Three charges, L = 1 with even parity: a moment bootstrap for the energy, and which identities to add

Particles 1 and 2 move with masses 1 and 10 and charges −1 and −1, around a fixed particle 3 of charge 4. The distances of 1 and 2 from 3 are a and b, and from each other u. Throughout, ∇² stands for Σ∇ᵢ²/mᵢ and ∇f·∇g for Σ∇ᵢf·∇ᵢg/mᵢ, summed over the moving particles. E is the lowest level with orbital angular momentum 1 and even parity. In units with ħ = 1, in which the Coulomb energy of unit charges at unit distance is 1,
  H = −∇²/2 + V, with V = −4/a − 4/b + 1/u.
A large variational calculation gives E ≈ −21.1294 (computed), and the continuum for this symmetry starts at −20 (the symmetry rules out s orbitals). The task is to prove a lower bound without a basis set.

The configurations are |a − b| ≤ u ≤ a + b. The cosines of the triangle's angles at 1, 2 and 3 are c₁ = (a² + u² − b²)/(2au), c₂ = (b² + u² − a²)/(2bu) and c = (a² + b² − u²)/(2ab). The Cartesian coordinates x₁, y₁, x₂, y₂ are measured from 3. The lowest state with angular momentum 0 about the z axis is unique and has no nodes beyond those that its symmetry forces, so it is χ times a function of a, b and u, where χ = x₁y₂ − y₁x₂. As ∇²χ = 0, ∇²(χf) = χΔf, where Δf = ∇²f + 2∇χ·∇f/χ. Then
  |∇a|² = 1, |∇b|² = 1/10, |∇u|² = 11/10, ∇a·∇b = 0, ∇a·∇u = c₁, ∇b·∇u = c₂/10, Δa = 4/a, Δb = 2/(5b), Δu = 22/(5u).

Let ψ be the lowest state, ⟨X⟩ the mean of X with weight |ψ|², and g = ∇ ln(ψ/χ). For any function f, ⟨f(H − E)⟩ = 0, which after integrating by parts reads
  ⟨f|g|²/2 + f(V − E) − Δf/4⟩ = 0.
For any vector field Y, integrating by parts gives
  ⟨Y·g + div Y/2⟩ = 0,
where div includes the weight |χ|², so that div(h∇v) = ∇h·∇v + hΔv. Here Y and ∇f must stay bounded near the charges, have no jumps, and grow at most like a power, so that no boundary term is left. The bootstrap keeps a few of these identities, forgets that they come from a wave function, and allows any probability distribution of the configuration and of g that satisfies them. The bound is the lowest energy of any allowed distribution. An identity that this distribution already satisfies can't improve it alone. One that it violates may not either, if other distributions tie with it. To prove a bound, add the identities with multipliers, so that f and Y become sums, and κ multiplies the virial theorem, ⟨|g|²/2 − V′/2⟩ = 0, where V′ is the derivative of V with respect to a dilation, which multiplies each term by its degree in length. Completing the square in g gives
  ⟨f(V − E) − κV′/2 − Δf/4 + div Y/2 − |Y|²/(2(f + κ))⟩ ≤ 0, provided that f ≥ 0 and f + κ ≥ 0.
So if the function in these brackets is nowhere negative with E₀ in place of E, then (E − E₀)⟨f⟩ ≥ 0, and E ≥ E₀. “Proved” means that this was verified rigorously for all configurations by Bernstein subdivision. Proved bounds are rounded down, and the gaps and their percentages come from the bounds and E as printed. Limits are for ε → 0⁺, and a vanishing probability can still add to a mean that is large there. The distributions are rounded, so they meet even the kept identities only to within about 3% of their terms.

Each round scans a list of 28 simple identities for single additions, taking each f with its matching Y. It also looks for groups, by adding all the identities up to some degree and, if they gain, dropping the least useful in turn. It sets aside additions that gain too little, are numerically doubtful, or would bring more than 8 new identities or 20 in all. Of the rest it keeps the one with the largest estimate of ln(old gap/new gap)/(n + 1), even if another has a better bound. Here n is the number of identities added, and the gap is to the computed E. Any other additions shown are picked afterwards, and only if their bounds are worse and don't nearly tie. The tests on the distributions also come afterwards, and play no part in the choice.

Start with (1), (2) and (3):
  (1) f = 1: ⟨|g|²⟩/2 − 4⟨1/a⟩ − 4⟨1/b⟩ + ⟨1/u⟩ − E = 0.
  (2) Y = ∇a: ⟨∇a·g⟩ + 2⟨1/a⟩ = 0.
  (3) Y = ∇b: ⟨∇b·g⟩ + ⟨1/b⟩/5 = 0.
With f = 1 and Y = 2∇a + 20∇b, E ≥ −22 is proved, which leaves a gap of 0.87 to the computed E.
The allowed distribution with the lowest energy is about this one (computed), which no wave function has:
  probability 1 at a = 1/ε + 0.5, b = 0.5, u = 1/ε (particle 1 far away, in line on the same side of 3), with g = −2∇a − 20∇b
  probability 8ε at a = 0.5 + ε, b = ε, u = 0.5 (particle 2 at 3, in line on the same side of 3), with g = −2∇a − 20∇b
  probability ε at a = ε, b = 0.5 + ε, u = 0.5 (particle 1 at 3, in line on the same side of 3), with g = −2∇a − 20∇b

Round 1. Some of the candidate identities, tested on this distribution with E = −22:
  (4) The virial theorem, from ⟨[H, G]⟩ = 0 for the generator G of dilations: ⟨|g|²⟩/2 − 2⟨1/a⟩ − 2⟨1/b⟩ + ⟨1/u⟩/2 = 0.
    Here the left side is 22.0 − 2.0 − 20.0 + 0 ≈ 0.0.
  (5) Y = ∇u: ⟨∇u·g⟩ + 11⟨1/u⟩/5 = 0.
    Here the left side is 0 + 0 ≈ 0.00.
  (6) Y = u∇a: ⟨u∇a·g⟩ + 2⟨u/a⟩ + ⟨c₁⟩/2 = 0.
    Here the left side tends to −∞.
  (7) f = b: ⟨b|g|²⟩/2 − ⟨1/b⟩/10 − 4 − 4⟨b/a⟩ + ⟨b/u⟩ − E⟨b⟩ = 0.
    Here the left side is 11.0 − 1.0 − 4.0 − 2.0 + 0 + 11.0 ≈ 15.0.
  (8) f = a: ⟨a|g|²⟩/2 − ⟨1/a⟩ − 4 − 4⟨a/b⟩ + ⟨a/u⟩ − E⟨a⟩ = 0.
    Here the left side tends to +∞.
  (9) Y = a∇b: ⟨a∇b·g⟩ + ⟨a/b⟩/5 = 0.
    Here the left side tends to −∞.
  (10) f = u: ⟨u|g|²⟩/2 − 11⟨1/u⟩/10 + 1 − 4⟨u/a⟩ − 4⟨u/b⟩ − E⟨u⟩ = 0.
    Here the left side tends to +∞.
  (11) Y = u∇b: ⟨u∇b·g⟩ + ⟨u/b⟩/5 + ⟨c₂⟩/20 = 0.
    Here the left side tends to −∞.
Adding identities to those kept so far would give (computed):
  (4): no gain (meaning under about 1% of what is left to gain)
  (5): no gain
  (6), (7), (8) and (9): E ≥ −21.31
  (6), (10) and (11): no gain
Keep (6), (7), (8) and (9). With f = 1 + 0.2a + 0.014b and Y = (2.1 + 0.08u)∇a + (20.01 + 4a)∇b, E ≥ −21.312 is proved, which leaves a gap of 0.18.
The allowed distribution with the lowest energy is about this one (computed), which no wave function has:
  probability 0.59 at a = 1.43, b = 0.085, u = 1.515 (in line on opposite sides of 3), with g = −1.7∇a − 20∇b
  probability 0.41 at a = 1.36, b = 0.164, u = 1.524 (in line on opposite sides of 3), with g = −1.7∇a − 20∇b
  probability 0.54ε² at a = 1/ε + ε, b = ε, u = 1/ε (particle 2 at 3, particle 1 far away, in line on the same side of 3), with g = −0.4∇a − 20∇b
  probability 0.54ε at a = 0.2 + ε, b = ε, u = 0.2 (particle 2 at 3, in line on the same side of 3), with g = −2∇a − 20∇b
  probability 0.15ε² at a = ε², b = ε + ε², u = ε (both at 3, in line on the same side of 3), with g = −2.1∇a − 20∇b
  probability 0.0057ε² at a = 1/ε, b = 1/ε² + 1/ε, u = 1/ε² (both far away, in line on the same side of 3), with g = −5.71∇a

Round 2. Some of the candidate identities, tested on this distribution with E = −21.312:
  (4) as above.
    Here the left side is 21.4 − 1.7 − 20.0 + 0.3 ≈ 0.0.
  (10) as above.
    Here the left side is 32.7 − 0.7 + 1.0 − 4.3 − 59.9 + 32.5 ≈ 1.3.
  (11) as above.
    Here the left side is −3.04 + 2.99 + 0.05 ≈ 0.00.
  (5) as above.
    Here the left side is −3.70 + 1.45 ≈ −2.25.
Adding identities to those kept so far would give (computed):
  (4): no gain
  (10) and (11): E ≥ −21.227
  (5): E ≥ −21.265
Keep (10) and (11). Leaving one of them out would give, for example (computed):
  (10) alone: E ≥ −21.298
  (11) alone: no gain
With f = 1 + 0.516a + 0.02b + 0.144u and Y = (2.26 + 0.8u)∇a + (20.04 + 11a + 2.2u)∇b, E ≥ −21.231 is proved, which leaves a gap of 0.10.
The allowed distribution with the lowest energy is about this one (computed), which no wave function has:
  probability 0.65 at a = 1.467, b = 0.117, u = 1.35 (in line on the same side of 3), with g = −1.7∇a − 20∇b
  probability 0.35 at a = 1.31, b = 0.079, u = 1.389 (in line on opposite sides of 3), with g = −1.8∇a − 20∇b
  probability 0.16ε² at a = 1/ε + ε, b = ε, u = 1/ε (particle 2 at 3, particle 1 far away, in line on the same side of 3), with g = −1.2∇a − 20∇b
  probability 0.15ε² at a = ε², b = ε + ε², u = ε (both at 3, in line on the same side of 3), with g = −2.3∇a − 20∇b
  probability 0.019ε² at a = 1/ε, b = 1/ε² + 1/ε, u = 1/ε² (both far away, in line on the same side of 3), with g = −4.88∇a − 13.4∇b

Round 3. Some of the candidate identities, tested on this distribution with E = −21.231:
  (4) as above.
    Here the left side is 21.5 − 1.7 − 20.0 + 0.4 ≈ 0.2.
  (12) f = a²: ⟨a²|g|²⟩/2 − 5/2 − 4⟨a²/b⟩ + ⟨a²/u⟩ − 4⟨a⟩ − E⟨a²⟩ = 0.
    Here the left side tends to −∞.
  (13) Y = a²∇a: ⟨a²∇a·g⟩ + 3⟨a⟩ = 0.
    Here the left side is −3.74 + 4.24 ≈ 0.50.
  (14) Y = a²∇b: ⟨a²∇b·g⟩ + ⟨a²/b⟩/5 = 0.
    Here the left side tends to +∞.
  (15) Y = a∇u: ⟨a∇u·g⟩ + 11⟨a/u⟩/5 + ⟨c₁⟩/2 = 0.
    Here the left side is −1.46 + 2.28 + 0.50 ≈ 1.32.
  (5) as above.
    Here the left side is −1.14 + 1.61 ≈ 0.47.
Adding identities to those kept so far would give (computed):
  (4): E ≥ −21.226
  (12), (13) and (14): no gain
  (15): E ≥ −21.207
  (5): E ≥ −21.203
Keep (5). With f = 1 + 1.13a + 0.04b + 1.97u and Y = (2.57 + 4.74u)∇a + (20.1 + 24a + 38u)∇b + 0.8∇u, E ≥ −21.205 is proved, which leaves a gap of 0.076.
The allowed distribution with the lowest energy is about this one (computed), which no wave function has:
  probability 0.509 at a = 1.527, b = 0.097, u = 1.43 (in line on the same side of 3), with g = −1.7∇a − 20∇b − 0.14∇u
  probability 0.46 at a = 1.18, b = 0.101, u = 1.281 (in line on opposite sides of 3), with g = −1.8∇a − 20∇b − 0.16∇u
  probability 0.031 at a = 0.37, b = 0.81, u = 0.44 (in line on the same side of 3), with g = −2∇a − 19.7∇b − 0.35∇u
  probability 0.19ε² at a = ε + ε², b = ε², u = ε (both at 3, in line on the same side of 3), with g = −2.6∇a − 20.1∇b − 0.8∇u
  probability 0.13ε² at a = ε², b = ε + ε², u = ε (both at 3, in line on the same side of 3), with g = −2.6∇a − 20.1∇b − 0.8∇u
  probability 0.0053ε² at a = 1/ε², b = 1/ε² + 1/ε, u = 1/ε (both far away, in line on the same side of 3), with g = −20.5∇b

Round 4. Some of the candidate identities, tested on this distribution with E = −21.205:
  (16) Y = b∇b: ⟨b∇b·g⟩ + 1/4 = 0.
    Here the left side is −0.253 + 0.250 ≈ −0.003.
  (17) Y = b∇a: ⟨b∇a·g⟩ + 2⟨b/a⟩ = 0.
    Here the left side is −0.223 + 0.279 ≈ 0.056.
  (4) as above.
    Here the left side is 21.8 − 1.9 − 20.1 + 0.4 ≈ 0.2.
  (15) as above.
    Here the left side is −2.06 + 2.19 + 0.47 ≈ 0.60.
Adding identities to those kept so far would give (computed):
  (16): no gain
  (4): E ≥ −21.199
  (15): E ≥ −21.200
  (4), (16) and (17): E ≥ −21.183
Keep (4), (16) and (17). Leaving one of them out would give, for example (computed):
  (4) and (17) alone: E ≥ −21.198
  (16) and (17) alone: E ≥ −21.198
With f = 1 + 5.91a + 20.24b + 5.54u, Y = (6.4 + 36b + 17.4u)∇a + (44.7 + 126a + 400b + 103u)∇b + 2∇u and κ = 1.4, E ≥ −21.185 is proved, which leaves a gap of 0.056.
One more round was tried, but did not end in a better proved bound.

With 13 identities, the gap is 6.4% of the first one, and 4.9% of the binding energy.